Slowest relaxation of a stirred mixture of 4 species

N particles react by
2A ⇌ 2C, k = 9 forward, 4 back
A + B ⇌ 2B, k = 1 forward, 1 back
A + C ⇌ C + D, k = 1 forward, 2 back
A + D ⇌ 2B, k = 2 forward, 1 back
B + D ⇌ 2C, k = 9 forward, 2 back
at rates k·nn′/N, or k·n(n − 1)/N for like reactants. Bound the master equation's least nonzero decay rate Δ, over all compositions, as N → ∞.

All bounds are rounded outwards (lower ones down, upper ones up). The percentage width comes from the printed bounds.

Write dp/dt = −Hp/N. Detailed balance holds at A:B:C:D = 2:2:3:1, so H is similar to a sum of positive terms hᵢⱼ, one for each pair of particles. Two particles: H = [[18,0,−8], [0,9,−4], [−18,−9,12]] on AA,BD,CC; H = [[1,0,−2], [0,2,−2], [−1,−2,4]] on AB,AD,BB; H = [[1,−2], [−1,2]] on AC,CD; and H = 0 on any other pair. So a pair term has norm at most 28.117.

Upper bounds. The fractions obey a′ = −18a² − ab − ac − 2ad + 2b² + 8c² + 2cd, b′ = ab + 4ad − 3b² − 9bd + 2c², c′ = 18a² + 18bd − 12c², d′ = ac − 2ad + b² − 9bd + 2c² − 2cd. Near an equilibrium, linear observables are eigenfunctions up to an error of order 1/√N, so each nonzero eigenvalue x of the linearized dynamics is at least Δ. Among the species present, its matrix is minus the Jacobian. For absent species it is instead minus the rate matrix of one such particle in that background, which counts as lost when a reaction leaves two of them. For example, by composition A:B:C:D,
0:0:0:1 has [[2,0,0,0], [0,9,0,0], [0,0,2,0], [0,0,0,0]], x(x − 2)²(x − 9) = 0, so Δ ≤ 2.
2:2:3:1 has [[79,−6,−48,−2], [−6,19,−12,10], [−72,−18,72,−36], [−1,5,−12,28]]/8, x(64x³ − 1584x² + 9125x − 12384) = 0, so Δ ≤ 1.9883.

Lower bounds. H² sums products of pair terms that coincide (≥ 0), share one particle (T) or are disjoint (R ≥ 0). If T + tR ≥ κH for n particles and some fixed t, averaging over the n-subsets of N particles gives T + tR(n − 3)/(N − 3) ≥ κH(N − 2)/(n − 2). For large N the left side is at most H², so Δ ≥ κ/(n − 2). For n = 3, κ is the least generalized eigenvalue away from the zero mode. On the classes of connected states on which H acts:
the 12 states connected to AAA: κ = −6.087
AAC,ABC,ACD,BBC,BCD,CCC,CDD: H = [[20,0,−2,0,0,−24,0], [0,2,0,−2,−2,0,0], [−2,0,5,−2,0,0,−4], [0,−1,−2,4,0,0,0], [0,−1,0,0,11,−12,0], [−18,0,0,0,−9,36,0], [0,0,−1,0,0,0,4]], T = [[362,0,−44,4,144,−624,8], [0,2,0,−2,−20,24,0], [−44,0,20,−6,0,48,−24], [4,−1,−6,0,2,0,8], [144,−10,0,2,108,−312,0], [−468,9,36,0,−234,864,0], [2,0,−6,2,0,0,8]], 13κ⁶ − 390κ⁵ + 1427κ⁴ + 4106κ³ − 9708κ² − 16058κ + 3312 = 0, κ = −2.014
That proves nothing.

Lower bounds on Δ as n grows. Knabe's version uses only the n-particle gap ε and the pair term's norm, and the other columns are κ/(n − 2):
n | largest matrix | gap ε of H ≥ | Knabe (ε − 28.117)/(n − 2) | t = 0 | t = 1 | t = 100 | seconds
3 | 12 | 0.853 | none | fails (≈ −6.1) | fails (≈ −6.1) | fails (≈ −6.1) | 0.02
4 | 21 | 3.289 | none | fails (≈ −2.4) | fails (≈ −1.0) | 0.449 | 0.02
5 | 33 | 6.054 | none | fails (≈ −0.78) | 0.288 | 1.74 | 0.03
7 | 69 | 10.35 | none | 0.221 | 1.11 | 1.954 | 0.06
10 | 160 | 16.69 | none | 0.765 | 1.47 | 1.9787 | 0.2
15 | 443 | 26.73 | none | 0.924 | 1.67 | 1.9828 | 2

So 1.9828 ≤ Δ ≤ 1.9883, a width of 0.28% of the upper bound. A worst state (uncertified) at n = 15, t = 100 has mean composition 23:27:35:15%, against 25.0:25.0:37.5:12.5% for the best equilibrium above.